Electron capture from He⁺ (n = 2) into Mn²⁴⁺ (n = 17)

An electron in ℝ³ has H = −½Δ − 25/r_A − 2/r_B in atomic units, with A and B fixed R apart. In ξ = (r_A+r_B)/R and η = (r_B−r_A)/R, the level 18wσ of MnHe²⁶⁺ has axial angular momentum m = 0, no node in ξ and 17 nodes in η, and 19xσ has one more in η (the names are those of the united atom). How close do their energies E come for 35 ≤ R ≤ 43?

Bounds are rounded outwards (lower ones down, upper ones up). Percentages and the tables' bounds on the gap come from the printed numbers.

A's n = 17 parabolic state with n₁ = 0, n₂ = 16 has E ≈ −1.081 − 2/R − 816/(25R²) − 577.1/R³, and B's n = 2 state with n₂ = 1 has E ≈ −1/2 − 25/R − 75/(2R²) − 75/(2R³). To order 1/R these uncertified curves meet at 23/(168/289) = 39.6, and with all their terms at 39.2. Their combinations have 16 + 1 = 17 or 18 nodes in η.

With E = −2p²/R², 2r_Ar_B(H−E) is the sum of X = −∂(ξ²−1)∂ + p²(ξ²−1) − 27Rξ on ξ > 1 and Y = −∂(1−η²)∂ + p²(1−η²) − 23Rη on |η| < 1. Both levels use X's lowest eigenvalue α, with Y's 18th or 19th β. Those never coincide, so 18wσ and 19xσ can't cross. As α + β grows with p and vanishes at a level, the level is above a trial energy exactly when α + β > 0 there. On Laguerre and Legendre series, X and Y are diagonal plus a sum of squares. Dropping the squares beyond a cut gives exact floors under α and β, and zeroing the coefficients beyond it gives ceilings.
At R = 38.594 and p = 29.589, 18wσ has α ≤ −1002.72 and β ≤ 1002.71, so α + β ≤ −0.01, and 19xσ has α ≥ −1002.73 and β ≥ 1002.75, so α + β ≥ 0.02. In Y, 875.5(1−η²) − 887.7η crests at η = −0.51 with the value 1100.5, 97.8 above 18wσ's β ≈ 1002.7, so the electron has to tunnel from B to A.

At 38.594, cuts at N Laguerre and L Legendre terms give:
N | L | 18wσ | 19xσ | apart by at least | time
3 | 41 | [−1.48, −1.17] | [−1.32, −1.13] | overlap | 40 ms
4 | 45 | [−1.190, −1.175] | [−1.176, −1.170] | overlap | 50 ms
4 | 49 | [−1.17590, −1.17559] | [−1.17565, −1.17542] | overlap | 60 ms
4 | 53 | [−1.175709, −1.175623] | [−1.175544, −1.175480] | 0.000079 | 50 ms
5 | 53 | [−1.175626, −1.175624] | [−1.175484, −1.175481] | 0.00014 | 50 ms
6 | 57 | [−1.175625, −1.175624] | [−1.175482, −1.175481] | 0.000142 | 50 ms

From 35 to 43 the two trade places. The last column has each one's probability (uncertified) of being on B's side of the crest in Y's potential.
R | 18wσ | 19xσ | gap ≤ | on B
35 | [−1.249, −1.248] | [−1.197, −1.196] | 0.053 | >0.99, <0.01
38.57 | [−1.17601, −1.17600] | [−1.17566, −1.17565] | 0.00036 | 0.96, 0.04
38.585 | [−1.17576, −1.17575] | [−1.17557, −1.17556] | 0.00020 | 0.82, 0.18
38.594 | [−1.1756246, −1.1756245] | [−1.1754818, −1.1754817] | 0.000143 | 0.49, 0.51
38.605 | [−1.17554, −1.17553] | [−1.17533, −1.17532] | 0.00022 | 0.13, 0.87
38.62 | [−1.17545, −1.17544] | [−1.17507, −1.17506] | 0.00039 | 0.03, 0.97
43 | [−1.159, −1.158] | [−1.104, −1.103] | 0.056 | <0.01, >0.99

A table says nothing between its rows, but the product RE falls as R grows, by the virial theorem. So on a stretch [x, y] the gap is at least (y × 19xσ's floor at y − x × 18wσ's ceiling at x)/y. For instance,
on [41.2, 43], (41.2×1.164 − 43×1.104)/43 ≥ 0.0112;
on [40.2, 41.2], (40.2×1.168 − 41.2×1.131)/41.2 ≥ 0.00865;
on [39.53, 40.2], (39.53×1.171 − 40.2×1.148)/40.2 ≥ 0.00348;
on [38.596, 38.5984], (38.596×1.175602 − 38.5984×1.175425)/38.5984 ≥ 0.000103;
on [38.5939, 38.596], (38.5939×1.175625 − 38.596×1.175458)/38.596 ≥ 0.000103;
on [38.5917, 38.5939], (38.5917×1.175652 − 38.5939×1.175483)/38.5939 ≥ 0.000101;
on [36.2, 37.3], (36.2×1.222 − 37.3×1.183)/37.3 ≥ 0.00296;
on [35, 36.2], (35×1.248 − 36.2×1.189)/36.2 ≥ 0.0176.
30 stretches prove a gap of at least 9.00×10⁻⁵, 45 stretches (4.0 s) prove 0.000130, and 75 stretches (5.9 s) prove 0.000140. So the least gap is in [0.000140, 0.000143], which fixes it to 2.1%; its top end is 0.029% of He⁺'s n = 2 binding energy.

The slopes of the two series differ by 23/R² + 9.72/R³ − 1619/R⁴ = 0.0149 at R = 38.6. With that, Landau–Zener theory (no bound) gives even odds of capture in one passage at the radial speed π(0.000143)²/(2 ln 2 × 0.0149) = 3.1×10⁻⁶.